Lowest level of an octomino with repulsive and attractive walls

· A · ·
B C D E
F G · H

In the union of these 8 unit squares, a particle has the energy ∫|∇ψ|² + ∮αψ², so that ∂ψ/∂n + αψ = 0 on the boundary. Here α = −1.5 along the left of A and the bottom of H; and α = 0.5 on every other wall. Bound the lowest eigenvalue λ, in the continuum, and decide its sign. How does λ respond to a change of one wall?

Bounds are rounded outwards (lower ones down, upper ones up). Gaps come from the printed numbers.

A constant ψ gives λ ≤ (0.5×14 − 1.5×2)/8 = 1/2. Along a straight run of squares, the energy per unit probability is at least the lowest level of an interval with the same length and end coefficients.

direction | runs | length | α at the ends | level ≥
along x | A | 1 | −1.5, 0.5 | −2.462
along x | BCDE | 4 | 0.5, 0.5 | 0.185
along x | FG | 2 | 0.5, 0.5 | 0.426
along x | H | 1 | 0.5, 0.5 | 0.921
along y | ACG | 3 | 0.5, 0.5 | 0.264
along y | BF | 2 | 0.5, 0.5 | 0.426
along y | D | 1 | 0.5, 0.5 | 0.921
along y | EH | 2 | −1.5, 0.5 | −2.262

No square's two runs are cheaper than A's, so slicing gives λ ≥ −2.198.

From above, try a piecewise bilinear ψ with these corner values:

 ·  1  0  ·  ·
 0  0  0  1  1
 0  0  0  3  4
 0  0  0 18 18

Summed over A to H, ∫|∇ψ|² = (4 + 0 + 0 + 34 + 40 + 0 + 0 + 1264)/6 = 671/3 and ∫ψ² = (4 + 0 + 0 + 52 + 202 + 0 + 0 + 4792)/36 = 2525/18. The integral of ψ² is 973/3 where α = −1.5 and 278 where α = 0.5. So λ ≤ −2229/2525 ≤ −0.8827.

Hersch's method gives each shared edge its own number p, and adds p∫ψ² over that edge to the energy on one side and −p∫ψ² on the other, which changes nothing in total. Each square then separates into intervals with these Robin coefficients at their ends (α at walls), and λ is at least the lowest square's level. The table gives each interval's two coefficients and its ground state, with rounded constants and coordinates measured within the square, and adds up the exact levels, each rounded down.

square | x ends: ground state | y ends: ground state | level ≥
A | (−1.5, 0.5): cosh(1.57(1−x) + 0.33) | (0.8, 0.5): cos(1.08y − 0.64) | −2.462 + 1.155 = −1.307
B | (0.5, −1.47): cosh(1.54x + 0.34) | (0.68, 0.5): cos(1.03y − 0.58) | −2.374 + 1.067 = −1.307
C | (1.47, −1.01): sinh(0.946x + 0.76) | (1.49, −0.8): sinh(0.640y + 0.46) | −0.896 − 0.411 = −1.307
D | (1.01, −1.46): cosh(1.49x + 0.83) | (0.5, 0.5): cos(0.960y − 0.48) | −2.217 + 0.921 = −1.296
E | (1.46, 0.5): cos(1.25x − 0.86) | (−1.63, 0.5): cosh(1.69(1−y) + 0.30) | 1.552 − 2.861 = −1.309
F | (0.5, −0.79): cosh(0.869x + 0.66) | (0.5, −0.68): cosh(0.743y + 0.82) | −0.755 − 0.552 = −1.307
G | (0.79, 0.5): cos(1.07x − 0.64) | (0.5, −1.49): cosh(1.56y + 0.33) | 1.148 − 2.432 = −1.284
H | (0.5, 0.5): cos(0.960x − 0.48) | (−1.5, 1.63): sinh(1.49(1−y) + 1.6) | 0.921 − 2.231 = −1.310

Hence λ ≥ −1.310, set by H. Subdividing tightens this. Each row below uses the optimal p on its grid for the lower bound, and Rayleigh–Ritz with piecewise biquadratic functions for the upper one. The best trial state's kinetic energy is 2.40. Graded parts grow as 1:3:5:… from both ends.

parts per side | numbers p | functions | lower | upper | gap/kinetic energy | time
1 | 8 | 49 | −1.309 | −1.277 | 1.3% | 6 ms
2 equal | 48 | 161 | −1.3021 | −1.2925 | 0.40% | 20 ms
4 graded | 224 | 577 | −1.2976 | −1.2950 | 0.11% | 30 ms
8 graded | 960 | 2177 | −1.29619 | −1.29554 | 0.027% | 0.1 s
16 graded | 3968 | 8449 | −1.29578 | −1.29560 | 0.0075% | 0.5 s

The attraction pulls λ below zero, which the bilinear trial state is the first to prove.

With a single wall changed, the same two methods give these enclosures of λ, for seven of the twelve walls.

wall | α | lower | upper
bottom of H | −1.5 → 0 | −0.6265 | −0.6223
left of A | −1.5 → 0 | −1.296 | −1.295
left of BF | 0.5 → 0 | −1.296 | −1.295
bottom of D | 0.5 → 0 | −1.303 | −1.302
bottom of FG | 0.5 → 0 | −1.296 | −1.295
top of B | 0.5 → 0 | −1.296 | −1.295
left of H | 0.5 → 0 | −1.762 | −1.760